Sturm sequences for nine bosons that pair into molecules

Atoms a and molecules b are bosons with a†a + 2b†b = 9, and H = Ub†²b² + δb†b + g(b†a² + h.c.). Enclose the two lowest levels E₀ and E₁ for
  (a) U = 2, δ = −3, g = 3
  (b) U = 2, δ = 2, g = 1
  (c) U = −2, δ = 1, g = 1
  (d) U = 2, δ = 1, g = 2

Bounds are rounded outwards (lower ones down, upper ones up), and square roots are rounded up. Percentages come from the rounded numbers as printed, and are rounded up.

(a) In the states with k molecules, for k = 0 to 4, H is tridiagonal, and the squared element from k to k + 1 is cₖ = g²(k + 1)(9 − 2k)(8 − 2k). The diagonal is d = (0, −3, −2, 3, 12), and c = (648, 756, 540, 216). With √c ≤ (25.5, 27.5, 23.3, 14.7), Gershgorin gives E₀ ≥ −56. Gaussian elimination writes H − E as a sum of squares, weighted by the pivots q₀ = d₀ − E and qₖ₊₁ = dₖ₊₁ − E − cₖ/qₖ. By Sylvester's law of inertia, as many are negative as there are levels below E. They are exact fractions, shown rounded:
E | pivots (rounded) | levels below E
−44 | 44.00, 26.27, 13.22, 6.17, 20.98 | 0
−43 | 43.00, 24.93, 10.68, −4.58, 102.12 | 1
−17 | 17.00, −24.12, 46.35, 8.35, 3.13 | 1
−16 | 16.00, −27.50, 41.49, 5.99, −8.09 | 2
So −44 < E₀ < −43 and −17 < E₁ < −16. E₁ − E₀ is 27 to within 3.8%.

(b) The diagonal is d = (0, 2, 8, 18, 32), and c = (72, 84, 60, 24). With √c ≤ (8.5, 9.2, 7.8, 4.9), Gershgorin gives E₀ ≥ −15.7.
E | pivots (rounded) | levels below E
−10.3 | 10.30, 5.31, 2.48, 4.11, 36.45 | 0
−10.2 | 10.20, 5.14, 1.86, −4.04, 48.15 | 1
1.8 | −1.80, 40.20, 4.11, 1.60, 15.23 | 1
1.9 | −1.90, 37.99, 3.89, 0.67, −5.59 | 2
So −10.3 < E₀ < −10.2 and 1.8 < E₁ < 1.9. E₁ − E₀ is 12.1 to within 0.9%.

(c) The diagonal is d = (0, 1, −2, −9, −20), and c = (72, 84, 60, 24). With √c ≤ (8.5, 9.2, 7.8, 4.9), Gershgorin gives E₀ ≥ −24.9.
E | pivots (rounded) | levels below E
−22.5 | 22.50, 20.30, 16.36, 9.83, 0.06 | 0
−22.4 | 22.40, 20.19, 16.24, 9.71, −0.07 | 1
−15.1 | 15.10, 11.33, 5.69, −4.45, 0.49 | 1
−15 | 15.00, 11.20, 5.50, −4.91, −0.11 | 2
So −22.5 < E₀ < −22.4 and −15.1 < E₁ < −15. E₁ − E₀ is 7.4 to within 1.4%.

(d) The diagonal is d = (0, 1, 6, 15, 28), and c = (288, 336, 240, 96). With √c ≤ (17, 18.4, 15.5, 9.8), Gershgorin gives E₀ ≥ −34.4.
E | pivots (rounded) | levels below E
−24.6 | 24.60, 13.89, 6.41, 2.19, 8.67 | 0
−24.5 | 24.50, 13.74, 6.05, −0.14, 740.64 | 1
−4 | 4.00, −67.00, 15.01, 3.02, 0.17 | 1
−3.9 | 3.90, −68.95, 14.77, 2.65, −4.26 | 2
So −24.6 < E₀ < −24.5 and −4 < E₁ < −3.9. E₁ − E₀ is 20.6 to within 0.5%.